Zero-point isotope shift between ⁸⁹Y¹H and ⁸⁹Y²H

The ¹Σ⁺ state of ⁸⁹Y¹H, not rotating, is modelled in cm⁻¹ on the whole line by

H = −16.916 d²/dx² + V, V = 33790y² − 2600y³ + 900y⁴ − 700y⁵, y = 1 − e⁻ˣ < 1.

Here x = 1(r − 1.933) for a bond length r in Å, and the reduced mass 0.99653 u gives the kinetic coefficient K = 16.916. V was fitted to CCSD(T)/def2-TZVPP energies from 1.48 to 2.81 Å (rms error 9 cm⁻¹ about its unrounded minimum) and made to keep a single well outside that range; the rounded numbers define H.

For ⁸⁹Y²H (reduced mass 1.9695 u) V is the same and K = 8.5593. With E(K) the lowest eigenvalue, bound Δ = E(16.916) − E(8.5593), and the rms spread of r in ⁸⁹Y¹H. All claims are about this model, not about experiment.

Bounds, including derived ones and any figure marked "at least", are rounded outwards (lower ones down, upper ones up). Percentages of Δ come from the printed bounds, and ⟨V⟩ is the printed upper bound less the kinetic energy.

Sturm's theorem gives V ≥ 31390y², a Morse curve, so at each K used below

E(K) ≥ √(31390K) − K/4.

This is 724.4 for ⁸⁹Y¹H and 516.2 for ⁸⁹Y²H. The state exp(−px − be⁻ˣ) has kinetic energy Kp/2. For ⁸⁹Y¹H, p = 44.14 and b = 44.7 give 373.3361 and ⟨V⟩ ≈ 378.4287, so E ≤ 751.7648, with energy variance 68.42. For ⁸⁹Y²H, p = 62.34 and b = 62.9 give 266.7934 and ⟨V⟩ ≈ 268.8354, so E ≤ 535.6288, with energy variance 22.30. From V ≥ 31300y², the next levels are at least 2144 and 1533. Temple's inequality subtracts 68.42/1392.2 and 22.30/997.37, leaving the lower bounds 751.7155 and 535.6064.

Subtracting gives 188 ≤ Δ ≤ 236 with the Morse bound. But H is linear in K, so E(K) is concave, and the slope Δ/8.3567 lies between those of chords reaching a distance h further out on either side, to fictitious masses. Errors in E are then multiplied by 8.3567/h, while curvature costs more as h grows. With h = 4, the Morse formula gives E(20.916) ≥ 805 and E(4.5593) ≥ 377.1, so

(805 − 751.7648)/4 ≤ Δ/8.3567 ≤ (535.6288 − 377.1)/4, or 111 ≤ Δ ≤ 332.

The table repeats this with three grades of bound on E, each also calculated at the fictitious masses. The last multiplies the trial state by a sextic in y (5 ms per mass), which gives [751.750768, 751.750771] and [535.622047, 535.622048] for the two real ones.

Δ from | Morse | Temple | Temple, 7 functions
subtraction | [188, 236] | [216.086, 216.159] | [216.128720, 216.128724]
h = 4 | [111, 332] | [174, 302] | [174, 302]
h = 1 | [−54, 422] | [181, 269] | [181, 269]
h = 0.3 | [−584, 795] | [182, 264] | [183, 263]
h = 0.09 | [−2365, 2064] | [179, 264] | [184, 262]
h = 0.02 | [−11267, 8411] | [164, 270] | [184, 261]

With the Morse bound, subtraction (22% of Δ) beats the best chords (102%, at h = 4). With Temple's, subtraction (0.034% of Δ) beats the best chords (38%, at h = 0.3). With 7 functions, subtraction (1.9×10⁻⁶% of Δ) beats the best chords (36%, at h = 0.02). The table's best ends give 216.128720 ≤ Δ ≤ 216.128724 cm⁻¹. The harmonic rule √33790·(√16.916 − √8.5593) = 218.2462 is too high by at least 2.1; less the Morse term 8.3567/4 it is 216.1570, too high by at least 0.028.

The slope dE/dK is ⟨−d²/dx²⟩. Chords to K = 16.916 ± 0.02, with 11 functions, put it between 22.0867 and 22.1001, so Heisenberg's inequality gives Var x ≥ 1/(4·22.1001). In the other direction, the sum rule Σₙ(Eₙ − E₀)|x₀ₙ|² = 16.916 gives Var x ≤ 16.916/(E₁ − E₀). From V ≥ 31300y², E₂ ≥ 3532, and Lehmann's method with 10 functions proves E₁ − E₀ ≥ 1475.28. Dividing by the scale 1 Å⁻¹, the rms spread of r in ⁸⁹Y¹H lies in [10.635, 10.709] pm. A grid solution has 10.673 pm, with 1.3% of the sum rule beyond n = 1 (both uncertified). The harmonic value 10.5770 pm is too low by at least 0.058 pm.

Gaps and ratios use the printed bounds unless stated. Intermediate decimals and uncertified values are each rounded from full precision.